Contact forces on a line: energy bounds for ABCD with masses 2 : 1 : 1 : 2

Particles on a continuous line, at zero total momentum, have H = Σpᵢ²/2mᵢ − Σgᵢⱼ δ(xᵢ − xⱼ), with ħ = 1, masses m_A = 2, m_B = 1, m_C = 1 and m_D = 2, and couplings g_AB = 2, g_AC = 3, g_AD = 1, g_BC = 2, g_BD = 2 and g_CD = 2. Bound the bottom E of the spectrum of ABCD, and test its stability.

Bounds given as decimals are rounded outwards (lower ones down, upper ones up), and decimal values of ε down. Percentages come from the printed numbers.

Pairs. If the kinetic energy is shared out as Σaᵢⱼpᵢⱼ², with pᵢⱼ conjugate to xᵢ − xⱼ, each attractive pair contributes at least −g²/4a. With μ the reduced mass, the naive a = 1/(6μ) drops the pairs' overall motion, and Hall and Post's a = (mᵢ + mⱼ)/(2μΣm) does not. Their optimized version also mixes spectators' momenta into each pᵢⱼ (particles are numbered alphabetically). Percentages are gaps to the best upper bound, relative to its size.
The attractive pairs AB, AC, AD, BC, BD and CD get a = (1/4, 1/4, 1/6, 1/3, 1/4, 1/4) and E ≥ −4 − 9 − 3/2 − 3 − 4 − 4 = −51/2 (86%), or a = (3/8, 3/8, 1/3, 1/3, 3/8, 3/8) and E ≥ −8/3 − 6 − 3/4 − 3 − 8/3 − 8/3 = −71/4 (30%). With p₁₂ = (p₁ − p₂)/2 + (7/43)p₃ + (4/43)p₄, p₁₃ = (p₁ − p₃)/2 + (7/72)p₂ + (5/72)p₄, p₁₄ = (p₁ − p₄)/2 + (1/37)p₂ + (3/37)p₃, p₂₃ = (p₂ − p₃)/2 − (7/100)p₁ − (3/100)p₄, p₂₄ = (p₂ − p₄)/2 − (1/15)p₁ − (4/45)p₃ and p₃₄ = (p₃ − p₄)/2 + (1/84)p₁ − (5/84)p₂, the shares can be a = (0.3705, 0.5148, 0.1735, 0.4039, 0.3862, 0.3681), rounded down, and E ≥ −16.30 (19%).

Orderings. Cut space into the orderings of the particles, and split each contact's g into shares y and y′ for the two orderings that meet there. In one ordering, give the particles numbers u that step up by y from left to right. Completing the squares |∂ᵢΨ + 2mᵢuᵢΨ|², with Σmu shifted to 0, absorbs those shares and leaves the energy ε = −2[Σmu² − (Σmu)²/Σm], so E ≥ min ε. One choice is y = g/2. Another is Barta's, 2mᵢuᵢ = −∂ᵢ ln ψ for ψ = exp(−Σκᵢⱼ|xᵢ − xⱼ|) with κ = μg, and then ε is ψ's local energy. Mirror images are counted together.
Here κ = 4/3 (AB), 2 (AC), 1 (AD), 1 (BC), 4/3 (BD) and 4/3 (CD).
ordering | ε for y = g/2 | 2mu from ψ | its ε
ABCD | −19 | −13/3, −1, 5/3, 11/3 | −179/18
ABDC | −44/3 | −13/3, −1, 1, 13/3 | −89/6
ACBD | −77/3 | −13/3, −1/3, 1, 11/3 | −155/18
ACDB | −62/3 | −13/3, −1/3, 1, 11/3 | −211/18
ADBC | −29/3 | −13/3, −5/3, 5/3, 13/3 | −97/6
ADCB | −29/3 | −13/3, −5/3, 7/3, 11/3 | −89/6
BACD | −257/12 | −11/3, −5/3, 5/3, 11/3 | −73/6
BADC | −27/4 | −11/3, −5/3, 1, 13/3 | −307/18
BCAD | −15 | −11/3, −7/3, 7/3, 11/3 | −85/6
BDAC | −29/3 | −11/3, −1, 1/3, 13/3 | −295/18
CABD | −221/12 | −13/3, −1/3, 1, 11/3 | −239/18
CBAD | −29/3 | −13/3, −5/3, 7/3, 11/3 | −31/2
Halving is limited by ACBD, where u = (0, 3/2, 5/2, 7/2) and E ≥ −2[33 − 11²/6] = −77/3 (87%). Barta's choice is limited by BADC, and gives E ≥ −307/18 (25%).

Best shares. Maximizing min ε, with y + y′ ≥ g at each contact, is a convex problem, whose solution is rounded here. The last column compares its multipliers with the orderings' probabilities in the best one-term trial state, each rounded so that they add up to 1.
ordering | y | ε | probability
ABCD | 0.775, 1.259, 0.426 | −13.77 | 0.062 / 0.073
ABDC | 0.693, 0.824, 1.574 | −13.78 | 0.075 / 0.071
ACBD | 1.191, 0.741, 0.618 | −13.78 | 0.066 / 0.081
ACDB | 1.144, 0.555, 1.382 | −13.78 | 0.086 / 0.089
ADBC | 0.6, 1.176, 1.215 | −13.78 | 0.073 / 0.068
ADCB | 0.63, 1.445, 0.785 | −13.77 | 0.080 / 0.077
BACD | 1.225, 1.344, 0.324 | −13.77 | 0.089 / 0.093
BADC | 1.307, 0.613, 1.676 | −13.78 | 0.101 / 0.091
BCAD | 0.729, 1.656, 0.37 | −13.78 | 0.090 / 0.089
BDAC | 1.409, 0.387, 1.856 | −13.77 | 0.110 / 0.100
CABD | 1.809, 0.729, 0.591 | −13.77 | 0.087 / 0.090
CBAD | 1.271, 1.271, 0.4 | −13.77 | 0.081 / 0.078
So E ≥ −13.78, and with six decimals in y, E ≥ −13.772 (0.53%, 0.1 s).

Upper bounds. The state exp(−Σ c × gap between neighbours) is continuous if each rate c depends only on the two groups that the gap separates, and an ordering then has weight Π1/c, as does its mirror image.
Barta's ψ has c = 13/3 (A|BCD), 11/3 (B|ACD), 13/3 (C|ABD), 11/3 (D|ABC), 16/3 (AB|CD), 14/3 (AC|BD) and 6 (AD|BC), and the weighted mean of its ε gives E ≤ −13.55. Rates (4.6, 3.6, 4.1, 4, 5.5, 5, 5.8) give −13.656, and a sum of six such terms gives −13.699 (5.4 s).

Result. The same method bounds the fragments, whose energies are the break-up thresholds. For the whole cluster, −13.772 ≤ E ≤ −13.699. The thresholds obey E(ABC) ≥ −6.889, E(ACD) ≥ −6.225, E(BCD) ≥ −4.889 and E(BD) + E(AC) ≥ −4.334, and the rest are no lower than the last, so ABCD is stable by at least 6.8.